Weighted clusters for the spin-1 bilinear-biquadratic model on the trillium lattice, b = 1.5

Spins 1 sit on the infinite trillium lattice (a chiral cubic net with three triangles at each site). Its 3D cell has four sites (A1 to A4), and A2(0,0,−1) is A2 shifted by (0,0,−1) cells. Each cell's twelve bonds are equivalent, with J = 1: A1–A2, A1–A2(0,0,−1), A1–A3, A1–A3(0,1,0), A1–A4, A1–A4(1,0,0), A2–A3, A2–A3(1,0,0), A2–A4(1,0,1), A2–A4(1,−1,1), A3–A4(0,−1,0), A3–A4(0,−1,1).
H = Σ J [Sᵢ·Sⱼ + b (Sᵢ·Sⱼ)²] counts each bond once, with b = 1.5 and ħ = 1. Bound the ground-state energy per site, e.

Bounds are rounded outwards (lower ones down, upper ones up), and a tiny safety margin can shift even round values. Gaps and percentages come from the printed numbers.

Let c be the mean of ⟨S·S⟩ over the bonds and q that of ⟨(S·S)²⟩ over the bonds. Then e = 3c + 4.5 q. One bond has S·S = −2, −1, 1 at total spin 0, 1, 2, with levels 4, 0.5, 2.5. Term by term, e ≥ 3 × 0.5 = 1.5000.

Any state bounds e from above. These repeat a unit along the given cell vectors, perhaps with commuting or disjoint gates on top, so that interval arithmetic can evaluate them on the infinite lattice.
optimized unit | repeated by | e ≤
twelve unentangled spins | (1,0,0) (0,1,0) (0,0,3) | 4.5 + 10⁻⁶
one 7-site and one 5-site cluster | (1,0,0) (0,1,0) (0,0,3) | 4.2984
one 7-site and one 5-site cluster joined by four 3-site gates | (1,0,0) (0,1,0) (0,0,3) | 4.1636

For Anderson's cluster bound, spread one cell's total couplings, 12 for c and 18 for q, over the matching terms in a cluster, to make an operator W. Averaged over its symmetry copies, ⟨W⟩ = 4e in the ground state, so e ≥ λ/4 for its lowest eigenvalue λ. The weights can be tuned, and other terms added with weights that cancel over equivalent places, since neither changes that average. These are six of 42 clusters tried with tuned weights, each the best trade-off of bound and simplicity in its size range, except V, picked as a weaker contrast:
I, A1 with three of its six neighbours: A1, A2(0,0,−1), A4(1,0,0), A3
II, A1 with four of its six neighbours: A1, A2(0,0,−1), A4(1,0,0), A2, A3
III, A1 with its six neighbours: A1, A2, A3, A4, A2(0,0,−1), A3(0,1,0), A4(1,0,0)
IV, A1 with its six neighbours and one further site: A1, A2(0,0,−1), A4(1,0,0), A2, A3, A3(0,1,0), A4, A2(−1,0,0)
V, a pentagon with three of its 15 neighbours: A1, A3, A2(−1,0,0), A1(−1,0,0), A4, A4(0,−1,1), A4(0,−1,0), A4(0,0,1)
VI, A1 with its six neighbours and two further sites: A1, A2(0,0,−1), A4(1,0,0), A2, A3, A3(0,1,0), A4, A2(−1,0,−1), A3(0,0,−1)

The table has certified lower bounds on e, with the number of free weights in brackets. The gap is from a row's best bound to the best trial state's energy, relative to 1.8364, that state's depth below the infinite-temperature energy 6.
cluster | sites | bonds | equal weights | tuned weights | added pair terms | added four-site terms | gap | seconds
I | 4 | 4 | 2.3133 | 2.6580 (6) | none free | none free | 82% | <0.1
II | 5 | 6 | 2.5941 | 3.1023 (4) | none free | none free | 58% | 0.1
III | 7 | 9 | 2.8333 | 3.4999 (2) | none free | none free | 36% | 0.2
IV | 8 | 10 | 2.9088 | 3.5225 (18) | 3.5488 (44) | 3.5532 (135) | 33% | 17
V | 8 | 9 | 2.8805 | 3.1721 (8) | 3.2498 (20) | 3.2601 (34) | 49% | 2
VI | 9 | 12 | 3.0117 | 3.5334 (22) | 3.5799 (60) | not run | 32% | 14
On VI, tuned weights close 45% of the gap from 3.0117 and added pair terms 4.0%. The 7 sites of III beat the 8 of V by 0.2398.

Number the sites of III from 1 to 7. Each row's terms share its weight evenly.
for | terms | equal weight | mean in a ground state of that W | tuned weight
c | 1–2, 1–3, 1–4, 1–5, 1–6, 1–7 | 8 | −0.333 | 12
c | 2–3, 4–6, 5–7 | 4 | −1.000 | 0
q | 1–2, 1–3, 1–4, 1–5, 1–6, 1–7 | 12 | 1.000 | 17.3
q | 2–3, 4–6, 5–7 | 6 | 1.000 | 0.7
Equal weights let c be −1.000 on 2–3 but −0.333 on the equivalent 1–2. Tuning gives these two terms the weights 0 and 2.0, and both means become −0.333 in a mixture of the tuned W's lowest states. For total Sᶻ = 0, 1, 2, 3, 4, W's lowest levels are 14.0000, 14.3028, 14.3040, 14.7420, 14.7420, and no other sector goes below the least of them. With these rounded weights, interval Cholesky factorization proves W ≥ 13.9999, so e ≥ 3.4999.

The best lower bound is the table's entry for VI with added pair terms, whose certificate isn't printed. So 3.5799 ≤ e ≤ 4.1636, which is 0.3364 to 0.9201 below the unentangled state's 4.5. Diagonalizing 12 sites with periods (1,1,−1) (1,0,1) (0,1,1) gives an uncertified 4.1620.
uncertified mean | optimum of cluster VI | best trial state | difference × coefficient in e
c | −0.3585 | −0.2105 | 0.4440
q | 1.0346 | 1.0656 | 0.1395
The last column adds up to 0.5835, which differs from cluster VI's gap of 0.5837 owing to rounding.

Retuning cluster IV, without added terms, at other values of b gives these bounds, beside its uncertified means:
b | e ≥ | c | q
0 | −2.0881 | −0.70 | 1.54
0.5 | 0.0816 | −0.65 | 1.35
1 | 1.9999 | −0.49 | 1.16
2 | 5.0330 | −0.33 | 1.01
2.5 | 6.5395 | −0.33 | 1.00
3.5 | 9.5473 | −0.32 | 1.00
Used as a trial state at another b, the original ground state has energy e + (3q)(b − 1.5), which can't be below that row's bound. Since e ≤ 4.1636, b = 0.5 gives q ≤ (0.0816 − 4.1636)/(−3) ≤ 1.361.